Spectral gap of a quantum graph with nine vertices and 14 wires

The wires are AB, AC, BF, CI, DE, DG, EF, EH, GH of length 1; AD, BH, CH, EG, FG of length 2. The Hamiltonian is −d²/dx², with ψ continuous and outgoing slopes that add up to zero at each vertex, so λ₁ = 0. Bound the gap λ₂. How far does it rise when two vertices are merged?

Bounds are rounded outwards (lower ones down, upper ones up). Percentages and ratios come from the printed bounds.

Cutting CI disconnects the graph, so rearrangement compares it only with an interval of the same length 19 (Nicaise): λ₂ ≥ π²/361 ≥ 0.0273.

From above, take ψ linear on each wire, with A = 5, B = 1, C = 9, D = −3, E = −4, F = −3, G = −4, H = −1, I = 12.

wire | ℓ | ∫ψ′² | ∫ψ | ∫ψ²
AB | 1 | 16 | 3 | 31/3
AC | 1 | 16 | 7 | 151/3
AD | 2 | 32 | 2 | 38/3
BF | 1 | 16 | −1 | 7/3
BH | 2 | 2 | 0 | 2/3
CH | 2 | 50 | 8 | 146/3
CI | 1 | 9 | 21/2 | 111
DE | 1 | 1 | −7/2 | 37/3
DG | 1 | 1 | −7/2 | 37/3
EF | 1 | 1 | −7/2 | 37/3
EG | 2 | 0 | −8 | 32
EH | 1 | 9 | −5/2 | 7
FG | 2 | 1/2 | −7 | 74/3
GH | 1 | 9 | −5/2 | 7
all | 19 | 325/2 | −1 | 1031/3

With its mean removed, λ₂ ≤ (325/2)/(1031/3 − (−1)²/19) = 18525/39172 ≤ 0.4730.

On all such functions, ∫ψ′² − 0.45∫ψ² has the diagonal (1.9, 1.9, 1.9, 1.9, 2.75, 1.9, 2.1, 2.1, 0.85) and the off-diagonals −1.075 for ℓ = 1 and −0.65 for ℓ = 2. Of its pivots 1.90, 1.29, 1.01, 1.28, 1.85, −0.827, 7.12, 4.50, 0.047, one is negative, so these functions' gap exceeds 0.45. The rest of a general ψ vanishes at the vertices, adds its energy without a cross term, and costs at least π²/4. By Cauchy–Schwarz, 1/λ₂ ≤ 1/0.45 + 4/π², so λ₂ ≥ 0.3805. Dividing the wires into equal elements, the same two arguments give:

length | nodes | lower | upper | width/upper | time
1 | 14 | 0.433 | 0.454 | 4.6% | 2 ms
1/2 | 33 | 0.4364 | 0.4414 | 1.1% | 2 ms
1/4 | 71 | 0.4371 | 0.4384 | 0.30% | 5 ms
1/8 | 147 | 0.43729 | 0.43760 | 0.071% | 10 ms

On a wire of length ℓ, a solution of energy k² is fixed by its end values, which allows an exact count. The number of levels below k² is Σ⌊kℓ/π⌋ plus the number of negative Gaussian pivots of the vertex matrix with diagonal Σ cot kℓ and off-diagonals −1/sin kℓ.

Here every kℓ is below π, so only the pivots count.

k | pivots, A to I | count
0.66132 | 2.82, 1.88, 1.42, 1.70, 2.55, −2.34, 8.19, 6.25, 2.9×10⁻⁵ | 1
0.66133 | 2.82, 1.88, 1.42, 1.70, 2.55, −2.35, 8.19, 6.25, −2.8×10⁻⁵ | 2

The count alone gives 0.437344 ≤ λ₂ ≤ 0.437358, and its lower bound is 16 times the first one.

Merging is one constraint, so the new gap lies between λ₂ and λ₃. The same count gives λ₃ ≤ 0.9345, and is repeated for eight of the 36 pairs, starting where the trial ψ differs most.

merged | trial ψ at its vertices | new λ₂ ≥ | new λ₂ ≤ | change of midpoint
E with I | −4, 12 | 0.80261 | 0.80262 | +84%
C with G | 9, −4 | 0.93262 | 0.93263 | +113%
C with H | 9, −1 | 0.71392 | 0.71393 | +63%
B with C | 1, 9 | 0.56347 | 0.56349 | +29%
A with B | 5, 1 | 0.48783 | 0.48784 | +12%
E with H | −4, −1 | 0.47028 | 0.47029 | +7.5%
D with E | −3, −4 | 0.44039 | 0.44040 | +0.70%
E with G | −4, −4 | 0.43809 | 0.43810 | +0.17%

Among these, the largest rise is 113%, for C with G.